Ground state of a quantum graph with one independent loop and five Dirichlet ends

The wires are BD, BE, CF, EG, GH, GJ, IJ, AO, CO, JO of length 1; AB, AC, GI, EO, IO of length 3. On each, the Hamiltonian is −d²/dx². At an end marked O, ψ = 0. At the vertices A to J, ψ is continuous and its outgoing slopes add up to zero. Bound the lowest level λ₁.

Bounds are rounded outwards (lower ones down, upper ones up), and the tabulated energies are rounded up. Gaps come from the printed bounds.

The total length is 25, and cutting BD, CF or GH would isolate a part from O, so rearrangement onto an interval with one free end gives λ₁ ≥ π²/2500 ≥ 0.00394.

The torsion function w solves −w″ = 1. Its vertex values, named after the vertices, obey Σ(own − neighbour's)/ℓ = Σℓ/2, summed over a vertex's wires, of lengths ℓ:

10A − 2B − 2C = 21
−2A + 14B − 6D − 6E = 15
−2A + 14C − 6F = 15
−2B + 2D = 1
−6B + 14E − 6G = 15
−2C + 2F = 1
−3E + 10G − 3H − I − 3J = 9
−2G + 2H = 1
−2G + 10I − 6J = 21
−2G − 2I + 6J = 3

So (A, B, C, D, E, F, G, H, I, J) = (3362, 7325, 2366, 7664, 6612, 2705, 6408, 6747, 5238, 4221)/678.

wire | ℓ | w, with x from the first end | maximum | ∫w | ∫w²
AB | 3 | 1681/339 + 1169x/339 − x²/2 | 10.80 at B | 25.89 | 232.4
AC | 3 | 1681/339 + 685x/678 − x²/2 | 5.469 at x = 685/678 | 14.92 | 75.1
BD | 1 | 7325/678 + x − x²/2 | 11.304 at D | 11.14 | 124.1
BE | 1 | 7325/678 − 187x/339 − x²/2 | 10.80 at B | 10.36 | 107.5
CF | 1 | 1183/339 + x − x²/2 | 3.990 at F | 3.82 | 14.6
EG | 1 | 1102/113 + 45x/226 − x²/2 | 9.772 at x = 45/226 | 9.69 | 93.8
GH | 1 | 1068/113 + x − x²/2 | 9.951 at H | 9.78 | 95.8
GI | 3 | 1068/113 + 209x/226 − x²/2 | 9.879 at x = 209/226 | 28.02 | 262.7
GJ | 1 | 1068/113 − 308x/113 − x²/2 | 9.451 at G | 7.92 | 63.6
IJ | 1 | 873/113 − x − x²/2 | 7.726 at I | 7.06 | 50.0
AO | 1 | 1681/339 − 3023x/678 − x²/2 | 4.959 at A | 2.56 | 8.6
CO | 1 | 1183/339 − 2027x/678 − x²/2 | 3.490 at C | 1.83 | 4.4
EO | 3 | 1102/113 − 1187x/678 − x²/2 | 9.752 at E | 16.88 | 119.1
IO | 3 | 873/113 − 243x/226 − x²/2 | 7.726 at I | 13.84 | 79.1
JO | 1 | 1407/226 − 647x/113 − x²/2 | 6.226 at J | 3.20 | 13.4

For a positive function, the least value of −w″/w is a lower bound (Barta), so λ₁ ≥ 1/max w ≥ 0.08846. As a trial state, w gives λ₁ ≤ ∫w/∫w² ≈ 166.9/1344, at most 0.1242.

Grounding one more vertex (ψ = 0 there) gives a lowest level of at most λ₂. The new torsion function peaks at 9.247 for A, 6.910 for B, 10.97 for C, 7.991 for D, 5.405 for E, 11.13 for F, 6.450 for G, 8.772 for H, 9.347 for I and 8.933 for J. With E grounded it has A = 10/3, B = 37/12, C = 37/12, D = 43/12, F = 43/12, G = 18/5, H = 41/10, I = 24/5, J = 33/10 and peaks on GI, so Barta gives λ₂ ≥ 0.185.

The energy of w is 166.9/1344 ≈ 0.1242, and its variance is 25/1344 − 0.1242² ≈ 0.00318. Temple's bound is 0.1242 − 0.00318/(0.185 − 0.1242), so λ₁ ≥ 0.0718, no better than Barta's 0.08846. Each further step solves −v″ = w and replaces w by v. The table gives its energy and variance, and Temple's bound both with λ₂ ≥ 0.185 and with λ₂ ≥ 0.257, which an exact count of levels proves.

step | upper | variance | lower, with 0.185 | with 0.257 | smaller gap/upper | time so far
1 | 0.1242 | 0.00318 | 0.0718 | 0.1002 | 19% | <1 ms
2 | 0.119515 | 0.000121 | 0.11766 | 0.11863 | 0.74% | 2 ms
3 | 0.1190921 | 1.25×10⁻⁵ | 0.118902 | 0.119001 | 0.076% | 4 ms
4 | 0.1190437 | 1.5×10⁻⁶ | 0.119020 | 0.119032 | 0.0098% | 6 ms